18 spin-polarized electrons in a three-dimensional parabolic dot

N = 18 spin-polarized electrons have H = Σ½(pᵢ² + rᵢ²) + ΣV(rᵢⱼ) on ℝ³, in oscillator units, with V = 10/r for each of 153 pair distances r. This is Hooke's atom with ω = 1/100 in atomic units. E is the ground-state energy.

Bounds are rounded outwards (lower ones down, upper ones up), and the constants in the tangent bound in the safe direction. Gaps come from the printed numbers.

Filling shells gives 1 × 1.5 + 3 × 2.5 + 6 × 3.5 + 8 × 4.5 = 66 for V = 0, of which 64.5 is internal. Keeping fractions x of the internal kinetic energy and y of the trap leaves 64.5√(xy).

Tangent: convexity in r² gives 1/r ≥ 3/(2 × 5.75) − r²/(2 × 5.75³). Over 153 pairs that uses 18 × 10/5.75³ ≤ 0.94683 of the trap, so E ≥ 1.5 + 64.5√0.05317 + 2295/5.75, at least 415.50.

Pairs: give them 0.9 of the kinetic energy and 0.99 of the trap, as 1.8p²/18 + 0.99r²/36 + 10/r each. Its levels are certified to be at least 2.7455 in odd states. So E ≥ 1.5 + 64.5√(0.1 × 0.01) + 153 × 2.7455 ≥ 423.60. Giving them everything, as Hall and Post do, yields 423.87, which is better.

Onsager: centre a countercharge 18 on the centre of mass, ρ = 0, filling a ball of radius 5.75. Its potential is at least 27(1 − ρ²/99.1875)/5.75, and its self-energy is 194.4/5.75. Spreading each electron in a ball of radius 5.75/∛18 costs at most 0.9∛18/5.75. As field energy is positive, ΣV + 0.94682 × ½Σρᵢ² ≥ 10 × (50.713 − 7.384) up to rounding, so E ≥ 1.5 + 64.5√0.05318 + 433.290, at least 449.66.

From above, average the C(10, 8) determinants of least quanta at internal frequency Ω. By relative quanta q, with 1/r in units of √(Ω/2π):
q | pairs | ⟨1/r⟩ | product
1 | 218/3 | 4/3 | 96.889
3 | 185/3 | 1 | 61.667
5 | 56/3 | 5/6 | 15.556
The sum is 174.112, so the energy is 1.5 + 32.25(Ω + 1/Ω) + 694.606√Ω, and Ω = 0.2 gives E ≤ 479.84.

Relative to the shift 479.84 − 66, the gaps are 16% for the tangent, 14% for pairs and 7.3% for Onsager, so 449.66 ≤ E ≤ 479.84.

For other N:
N | free | tangent point | tangent bound | radius | Onsager | Ω | upper
9 | 26.5 | 4.6 | 125.75 | 4.6 | 130.21 | 0.26 | 142.85
17 | 61.5 | 5.65 | 376.94 | 5.65 | 406.60 | 0.2 | 435.03
19 | 70.5 | 5.85 | 455.53 | 5.85 | 494.46 | 0.19 | 526.51
36 | 164 | 7.2 | 1344.61 | 7.2 | 1503.52 | 0.15 | 1572.59